The three lowest ³Pᵉ levels of Be²⁺, with the nucleus screened at κ = 0.08

Two electrons move in continuous space around a fixed nucleus of charge 4. In atomic units,
H = p₁²/2 + p₂²/2 − 4exp(−0.08r₁)/r₁ − 4exp(−0.08r₂)/r₂ + 1/r₁₂.
The ³Pᵉ sector has L = 1, even parity and antisymmetry in the positions of 1 and 2. It has no s orbitals, so its continuum starts at E∞, the screened 2p energy of Be³⁺. Enclose its lowest levels E₁ ≤ E₂ ≤ E₃, relative to the binding energies Bₖ = E∞ − Eₖ, taking the bound on E₄ from a homotopy.

Bounds and the final ranges are rounded outwards (lower ends down, upper ends up), but Ritz values along the path to the nearest. Gaps, shortfalls and margins come from the printed numbers, unless stated otherwise.

The start. Dropping 1/r₁₂ leaves H(0), two electrons in −4exp(−0.08r)/r. Counting nodes in interval arithmetic gives −1.695414371 ≤ E∞ ≤ −1.695414370. Every other orbital with l ≥ 1 lies above −0.61, and twice that exceeds E∞, so below E∞ one electron stays in 2p. Screening raises a level by between 0 and 0.32:
orbital | Coulomb | screened ≥ | Coulomb + 0.32
2p | −2.0000000 | −1.6954144 | −1.6800000
3p | −0.8888889 | −0.6056396 | −0.5688889
4p | −0.5000000 | −0.2437431 | −0.1800000
5p | −0.3200000 | −0.0945721 | 0
6p | −0.2222222 | −0.0298639 | 0.0977778
7p | −0.1632653 | −0.0048053 | 0.1567347
Adding E∞, the lowest ³Pᵉ levels of H(0) are at least −3.39083 (2p²), −2.30106 (2p3p), −1.93916 (2p4p), −1.78999 (2p5p), −1.72528 (2p6p) and −1.70022 (2p7p).

The homotopy. H(t) = H(0) + t/r₁₂ increases with t, so a lower bound on a level holds for all later t. Each step picks a t at which level j is still under the known bound ρ on level j + 1, and bounds level j by Temple's inequality, Eⱼ ≥ ⟨H⟩ − σ²/(ρ − ⟨H⟩), for a function of 93 terms with variance σ². It starts from H(0)'s level 6, and rounds each bound down:
t | known | ⟨H(t)⟩ | σ² | new
0.34 | E₆ ≥ −1.70022 | −1.700722 | 3.17e-7 | E₅ ≥ −1.70136
0.775 | E₅ ≥ −1.70136 | −1.702486 | 1.545e-6 | E₄ ≥ −1.70386
So the index falls from 6 to 4.

The lowest Ritz values along the path, in the homotopy's space of 93 terms, with – for those above E∞:
t | E₁ | E₂ | E₃ | E₄ | E₅
0 | −3.39083 | −2.30105 | −1.93916 | −1.78999 | −1.72528
0.25 | −3.22993 | −2.20866 | −1.88761 | −1.75897 | −1.70676
0.5 | −3.07394 | −2.12113 | −1.83916 | −1.73050 | –
0.75 | −2.92285 | −2.03858 | −1.79396 | −1.70488 | –
1 | −2.77660 | −1.96117 | −1.75227 | – | –

Temple and Lehmann. Take the bound on E₄ as ρ = −1.70386. No level lies between E₃ and ρ, so (H − E₃)(H + 1.70386) ≥ 0. Any ψ with ⟨H⟩ < −1.70386 and variance σ² then gives E₃ ≥ ⟨H⟩ − σ²/(−1.70386 − ⟨H⟩). Temple's bound uses the third Rayleigh–Ritz function, and Lehmann's the function that maximizes the right-hand side, among
ψ = AP(Ω) exp(−2r₁ − 0.75r₂) + AP(Ω − 2) exp(−3r₁ − 3r₂) − (1 ↔ 2),
where wⱼ = xⱼ + iyⱼ, A = w₁z₂ − z₁w₂, and each P(n) is any polynomial of degree n in r₁, r₂, r₁₂ (absent for n < 0). The table gives the Ritz upper bound, that function's variance, the two lower bounds, and the gap from Lehmann to Ritz.
Ω | terms | Ritz | σ² | Temple | Lehmann | gap/B₃ | seconds
1 | 4 | −0.754 | 1.15 | – | – | – | 0.03
2 | 11 | −1.750 | 0.00466 | −1.86 | −1.822 | 1.3 | 0.06
3 | 23 | −1.7516 | 0.00174 | −1.789 | −1.768 | 0.29 | 0.1
4 | 42 | −1.7522 | 2.19e-4 | −1.7568 | −1.7545 | 0.040 | 0.3
5 | 69 | −1.75226 | 2.18e-5 | −1.75272 | −1.75250 | 0.0042 | 0.5
6 | 106 | −1.75227103 | 2.6614e-6 | −1.752327 | −1.752294 | 4.0e-4 | 2
7 | 154 | −1.75227123 | 1.91e-7 | −1.7522752 | −1.7522731 | 3.3e-5 | 4
Up to Ω = 1 the Ritz value exceeds −1.70386, so no lower bound is given. Interval arithmetic certifies −1.7522731 ≤ E₃ ≤ −1.75227123, and the upper bound gives the scale B₃ ≈ 0.05686.

A certificate of 10 terms:
ψ = (1 − 0.934r₂ + 0.248r₂² − 0.0118r₂r₁₂ − 0.0289r₂³ + 0.00213r₂²r₁₂ + 0.00192r₂⁴) A exp(−2r₁ − 0.75r₂) + (−0.3r₂² − 0.703r₁r₂ + 1.09r₂r₁₂) A exp(−3r₁ − 3r₂) − (1 ↔ 2)
has ⟨H⟩ ≈ −1.7494 and σ² ≈ 9.04e-4. Subtracting 9.04e-4/0.04554 gives E₃ ≥ −1.770, which is 0.31 B₃ short of the upper bound. Refitting without each term in turn, with unrounded coefficients, multiplies the shortfall by 4.6, 4.2, 3.2, 1.6, 2.2, 1.5, 2.3, 1.1, 1.4, 2.5.

Where the slack in E₃ is. By quadrature, each range of the larger distance holds these shares of the Ritz function's probability and variance:
max(r₁, r₂) | probability at Ω = 6 | σ² at Ω = 3 | σ² at Ω = 6
below 0.5 | < 0.1% | 28.4% | 30.1%
0.5 to 2 | 3.4% | 50.0% | 36.4%
2 to 8 | 42.1% | 17.5% | 24.9%
8 to 20 | 54.5% | 4.1% | 8.2%
above 20 | < 0.1% | < 0.1% | 0.4%

Level 2. The lower bound on E₃, rounded down, now serves as ρ = −1.753, with
ψ = AP(Ω) exp(−2r₁ − 1.3r₂) + AP(Ω − 2) exp(−3r₁ − 3r₂) − (1 ↔ 2).
Ω | terms | Ritz | σ² | Temple | Lehmann | gap/B₂ | seconds
1 | 4 | −1.91 | 0.0652 | −2.33 | −2.27 | 1.4 | 0.04
2 | 11 | −1.9584 | 0.00670 | −1.992 | −1.9684 | 0.038 | 0.1
3 | 23 | −1.96097 | 8.51e-4 | −1.9651 | −1.96190 | 0.0035 | 0.2
4 | 42 | −1.961165 | 4.94e-5 | −1.96141 | −1.961260 | 3.6e-4 | 0.4
5 | 69 | −1.9611718 | 4.52e-6 | −1.961194 | −1.961182 | 3.8e-5 | 0.8
6 | 106 | −1.96117223 | 3.31e-7 | −1.9611739 | −1.9611733 | 4.0e-6 | 2
7 | 154 | −1.96117224 | 5.24e-8 | −1.96117250 | −1.96117241 | 6.4e-7 | 5
At Ω = 2, by the unrounded values, Lehmann gives up about 0.0020 in ⟨H⟩ to cut σ² from 0.00670 to 0.00244. So −1.96117241 ≤ E₂ ≤ −1.96117224, and the upper bound gives the scale B₂ ≈ 0.2658.

A certificate of 9 terms:
ψ = (1 + 0.084r₁₂ − 0.26r₂² − 0.051r₁² − 0.072r₂r₁₂ − 0.0061r₂⁴) A exp(−2r₁ − 1.3r₂) + (1.1 + 2.4r₂r₁₂ − 0.37r₁₂²) A exp(−3r₁ − 3r₂) − (1 ↔ 2)
has ⟨H⟩ ≈ −1.96074 and σ² ≈ 0.00106. Subtracting 0.00106/0.20774 gives E₂ ≥ −1.9659, which is 0.018 B₂ short of the upper bound. Refitted without each term in turn, the shortfall grows by factors of 19, 1.4, 6.8, 2.4, 2.0, 2.0, 7.9, 3.1, 1.5.

What mattered for E₂. With the space at Ω = 6 restricted in one way at a time, the unrounded bounds lie this far from the unrounded Ritz value at Ω = 7, in units of B₂:
restriction | terms | Ritz above | Lehmann below
full space | 106 | 5.4e-8 | 3.8e-6
without exp(−3r₁ − 3r₂) | 84 | 1.3e-6 | 1.1e-4
no r₁₂ in P | 37 | 0.0083 | 0.040
even powers of r₁₂ in P | 64 | 1.7e-4 | 0.014
P linear in r₁₂ | 64 | 5.2e-5 | 0.0024
P quadratic in r₁₂ | 83 | 8.6e-7 | 8.3e-5

Level 1. The lower bound on E₂, rounded down, now serves as ρ = −1.962, with
ψ = AP(Ω) exp(−2r₁ − 2r₂) + AP(Ω − 2) exp(−4.4r₁ − 4.4r₂) − (1 ↔ 2).
Ω | terms | Ritz | σ² | Temple | Lehmann | gap/B₁ | seconds
0 | 1 | −2.734 | 0.107 | −2.88 | −2.88 | 0.14 | 0.02
1 | 3 | −2.7734 | 0.0136 | −2.791 | −2.7827 | 0.0086 | 0.02
2 | 8 | −2.776529 | 7.36e-4 | −2.77744 | −2.77712 | 5.5e-4 | 0.06
3 | 16 | −2.776592 | 1.07e-4 | −2.77673 | −2.776680 | 8.1e-5 | 0.1
5 | 47 | −2.7766005 | 3.19e-6 | −2.7766045 | −2.7766029 | 2.2e-6 | 0.4
So −2.7766029 ≤ E₁ ≤ −2.7766005, and the upper bound gives the scale B₁ ≈ 1.081.

A certificate of 8 terms:
ψ = (1 + 0.18r₁₂ + 0.15r₂² − 0.077r₁r₂ + 0.13r₂r₁₂ − 0.054r₁₂² − 0.028r₂²r₁₂ + 0.0062r₁₂³) A exp(−2r₁ − 2r₂) − (1 ↔ 2)
has ⟨H⟩ ≈ −2.775971 and σ² ≈ 7.64e-4. Subtracting 7.64e-4/0.813971 gives E₁ ≥ −2.77691, which is 2.9e-4 B₁ short of the upper bound. Refitted without each term in turn, the shortfall grows by factors of 360, 14, 16, 6.4, 3.9, 3.9, 1.8, 1.8.

Uncertified moments of three trial functions for E₁, where a cusp is the mean logarithmic slope of ψ/A at contact:
function | Ritz, Ω = 2 | Lehmann, Ω = 2 | Ritz, Ω = 5
⟨r₁⟩ = ⟨r₂⟩ | 1.387 | 1.380 | 1.388
⟨r₁₂⟩ | 2.050 | 2.037 | 2.051
⟨1/r₁₂⟩ | 0.5756 | 0.5783 | 0.5753
cusp in r₁ (Kato's value: −2) | −2.010 | −2.009 | −1.993
cusp in r₁₂ (Kato's value: 0.25) | 0.198 | 0.216 | 0.247

What the starting level buys:
start at t = 0 | steps in t | E₄ ≥ | margin over E₃'s upper bound, in B₃
E₄ ≥ −1.78999 | none | −1.78999 | too low
E₅ ≥ −1.72528 | 0.535 | −1.72768 | 0.43
E₆ ≥ −1.70022 | 0.34, 0.775 | −1.70386 | 0.85

What follows. One unit of energy is about 27.211 eV, and the approximate values come from the lower ends. The last 2 columns show how far each lower bound falls short of the best upper one, divided by that level's scale.
k | Bₖ | ≈ Bₖ in eV | H(0) | Lehmann
1 | 1.0811861 to 1.0811886 | 29.4 | 0.57 | 2.2e-6
2 | 0.26575786 to 0.26575804 | 7.23 | 1.3 | 6.4e-7
3 | 0.05685685 to 0.05685873 | 1.55 | 3.3 | 3.3e-5
Any fourth ³Pᵉ level is bound by at most 0.0085.